Relaxation rate of a birth–death process with pairwise autocatalysis

A count n = 0, 1, 2, … rises by one at rate b(n) = 2 + 0.5n(n − 1) (inflow + pairwise autocatalysis) and falls by one at rate d(n) = 2n + 0.5n(n − 1) + 0.02n(n − 1)(n − 2) (decay + pairwise competition + three-body loss). Bound the generator's gap Δ, with no cut-off on n.

Bounds are rounded outwards (lower ones down, upper ones up). Percentages come from the printed bounds.

For any observable f, the differences f(n+1) − f(n) decay under a tridiagonal matrix whose row n is −d(n), a(n) = b(n) + d(n+1), −b(n+1). Constants drop out, so its lowest level is Δ. A positive trial vector with successive ratios v(n) gives Chen's Barta-type bound Δ ≥ inf κ(n), κ = a(n) − d(n)/v(n−1) − b(n+1)v(n).
With v = 1, κ = 0.06n² − 0.06n + 2, and runs 2, 2, 2.12, 2.36, 2.72, 3.2, …. Its least value is at n = 0, so Δ ≥ 2.

From π(n+1)/π(n) = b(n)/d(n+1), the equilibrium π runs 0.384, 0.384, 0.153, 0.050, 0.017, 0.0066, 0.0027, …, with median 1. Hardy's inequality gives Δ ≥ 1/(4B), where B is the largest product of a tail's probability and the resistance Σ1/(πb) between it and the median. From the unrounded π, the largest on each side are 1/b(0) = 1/2 for n = 0 and 0.233 × 1.30 for n ≥ 2. So Δ ≥ 1/(4 × 0.5) ≥ 0.500.

To force κ ≥ x, take p(n) = b(n+1)v(n) from the pivots p(n) = a(n) − x − b(n)d(n)/p(n−1):
n | b | d | a | p at x = 2.15, rounded down | at 2.16, up
0 | 2 | 0 | 4 | 1.85 | 1.84
1 | 2 | 2 | 7 | 2.687 | 2.667
2 | 3 | 5 | 12.12 | 4.387 | 4.336
3 | 5 | 9.12 | 19.48 | 6.935 | 6.804
4 | 8 | 14.48 | 29.2 | 10.34 | 10.02
5 | 12 | 21.2 | 41.4 | 14.64 | 13.86
6 | 17 | 29.4 | 56.2 | 19.91 | 17.98
7 | 23 | 39.2 | 73.72 | 26.28 | 21.42
8 | 30 | 50.72 | 94.08 | 34.03 | 20.89
9 | 38 | 64.08 | 117.4 | 43.69 | −1.324
10 | 47 | 79.4 | 143.8 | 56.23 | –
11 | 57 | 96.8 | 173.4 | 73.12 | –
12 | 68 | 116.4 | 206.32 | – | –
As p(11) ≥ b(12), continue with v = 1. Then κ(12 + j) − 2.15 ≥ 0.06j² + 1.38j + 7.77 ≥ 0, so Δ ≥ 2.15. The pivot −1.324 shows that a finite block has a level at or below 2.16, so Δ ≤ 2.16.

The same two tests, with x optimized:
pivots kept | tail v | Δ ≥ | Δ ≤ | width over the best upper bound | seconds
3 | 1 | 2.02 | 2.59 | 26% | 0.04
5 | 1 | 2.092 | 2.29 | 9.2% | 0.05
8 | 1 | 2.140 | 2.176 | 1.7% | 0.05
11 | 1 | 2.1504 | 2.1560 | 0.26% | 0.05
14 | 1 | 2.15195 | 2.15270 | 0.035% | 0.04
16 | 1 | 2.15210 | 2.15230 | 0.0093% | 0.05
19 | 1 | 2.15214 | 2.15217 | 0.0014% | 0.05

So 2.15214 ≤ Δ ≤ 2.15217, a width of 0.0014% of the upper bound. Hardy reaches 23% of that bound, and v = 1 reaches 93%. The test function n has ⟨b⟩/Var n ≈ 2.58/1.17, about 1.02 times that bound (uncertified).